Six neutrons in the 0j15/2 shell with an attraction in J = 6 pairs alone: bounds on the lowest I = 18 level

Six neutrons occupy one j = 15/2 orbit, a finite basis of 16 states. In MeV,
H = −n₆,
where n_J counts the pairs of angular momentum J = 0, 2, …, 14. The lowest level thus has as many J = 6 pairs as its quantum numbers permit. Bound E, the lowest of the 13 levels with total spin I = 18.

Bounds are rounded outwards (lower ones down, upper ones up), and the certificate's collected terms down. Gaps and percentages come from the printed numbers.

⟨H⟩ depends only on the mean n_J ≥ 0, so minimizing it under any conditions that every state obeys bounds E from below. There are 6·5/2 = 15 pairs, so E ≥ 15·(−1) = −15. Written as a sum over pairs, I² fixes X = 6 n₂ + 20 n₄ + 42 n₆ + 72 n₈ + 110 n₁₀ + 156 n₁₂ + 210 n₁₄ at I(I + 1) + 6·4·j(j + 1) = 342 + 1530 = 1872. These sum rules give −7.61, at n₆ = 213/28 and n₁₄ = 207/28.

The square of the rank-k multipole operator (k = 2, …, 15) can't be negative. Recoupled into pairs, it is G_k = 6 + 2 Σ R_k(J) n_J ≥ 0, with R_k(J) = −16{15/2 15/2 J; 15/2 15/2 k} (a 6j symbol). With v particles unpaired (the seniority), the quasi-spin Casimir gives n₀ = (6 − v)(12 − v)/32. The levels divide into 3 with v = 4 and 10 with v = 6, so n₀ ≤ 1/2.

Of these 15 inequalities the minimum violates two. Each step imposes the violated one that raises the bound most. Bounds come from the unrounded minima.
1. G₄ = 6 + (529074 n₀ + 297882 n₂ − 57214 n₄ − 233478 n₆ − 82278 n₈ + 179010 n₁₀ + 85722 n₁₂ − 248430 n₁₄)/264537 is −7.66 there. Imposing G₄ ≥ 0 gives E ≥ −5.64, at n₆ ≈ 5.63, n₁₂ ≈ 6.15 and n₁₄ ≈ 3.22. In its place, G₇ (which was −1.3) would give −6.69.
2. G₇ ≈ 6 − 2 n₀ + 0.0706 n₂ + 0.7365 n₄ − 0.6279 n₆ + 0.0953 n₈ + 0.3192 n₁₀ − 0.4519 n₁₂ − 0.3395 n₁₄ is −1.41 there. Imposing G₇ ≥ 0 gives E ≥ −5.33, at n₆ ≈ 5.32, n₁₀ ≈ 1.65, n₁₂ ≈ 4.06 and n₁₄ ≈ 3.97.
Now all 15 hold. For a certificate, subtract the conditions with rounded multipliers, collect terms, and give all 15 pairs the lowest coefficient:
H ≥ H − 0.2616 G₄ − 0.2183 G₇ − 0.005666 (X − 1872)
≥ 7.7273 − 0.0866 n₀ − 0.3440 n₂ − 0.2176 n₄ − 0.8701 n₆ − 0.3474 n₈ − 0.8700 n₁₀ − 0.8701 n₁₂ − 0.8701 n₁₄
≥ 7.7273 − 15·0.8701 ≥ −5.33.
Leaving out one group at a time, the linear program falls to −6.69 without the even-rank G_k and to −5.64 without the odd-rank G_k, and can spare seniority.

Trial states in this sector bound E from above. One of greatest G₂, with n_J ≈ 0.10, 1.09, 1.41, 1.53, 1.42, 1.78, 2.50, 5.16, gives E ≤ −1.52. The best I = 18 vector in 56 determinants (10 ms), with n_J ≈ 0.01, 0.54, 0.56, 2.83, 1.44, 1.91, 3.59, 4.12, gives E ≤ −2.83. The best vector's excess of 2.50 MeV over −5.33 comes from the certificate's terms (multiplier times value in the unrounded state), led by 0.5227·1.44 for n₈ (30%), 0.2616·2.15 for G₄ (22%), 0.2183·2.38 for G₇ (21%), 0.6525·0.563 for n₄ (15%) and 0.5261·0.537 for n₂ (11%). The other 1% is rounding and smaller terms.

For O of the form a†a†a† (T1) or a†a†a (T2), the three-body terms of O†O + OO† ≥ 0 cancel, which leaves 40 matrix conditions on the n_J, of size ≤ 8. Step 2 violates 16, above all T2 at rank 7/2. That one implies 92 n₀ − 16 n₂ + 121 n₄ − 34 n₆ + 99 n₈ + n₁₀ + n₁₂ − 11 n₁₄ ≥ 0, where step 2 has −219, and this cut alone gives −4.37. With all 40, a minimum (uncertified) has n_J ≈ 0.00, 0.19, 0.47, 3.49, 1.11, 1.86, 4.16, 3.72.
conditions | E ≥ | gap | time
sum rules | −7.61 | 398% | <1 ms
linear program | −5.33 | 208% | 2 ms
+ T1 | −5.08 | 188% | 30 ms
+ T2 | −3.49 | 55% | 80 ms
Gaps to the upper bound are shares of the 1.20 MeV of binding below −1.63, the mean energy of all states. So −3.49 ≤ E ≤ −2.83 MeV, with the lower bound from the T2 row, whose own certificate isn't printed.

Nearby spins have these numbers of levels, two lower bounds and upper bound.
I | levels | linear program | + T1, T2 | E ≤
14 | 19 | −6.08 | −4.09 | −3.31
15 | 15 | −5.91 | −3.96 | −3.13
16 | 16 | −5.72 | −3.81 | −3.04
17 | 11 | −5.53 | −3.66 | −2.60
18 | 13 | −5.33 | −3.49 | −2.83
19 | 8 | −5.11 | −3.32 | −2.60
20 | 9 | −4.89 | −3.14 | −2.41
21 | 6 | −4.65 | −2.95 | −2.02
A further trial vector, of unrestricted spin, puts the ground state at or below −4.06. Run on all 30 possible spins, listed or not, the linear program leaves I ≤ 23 for it, the least bound among the rest being −3.87 at I = 24. Adding T1 and T2 leaves I ≤ 14, the least bound among the rest being −3.96 at I = 15.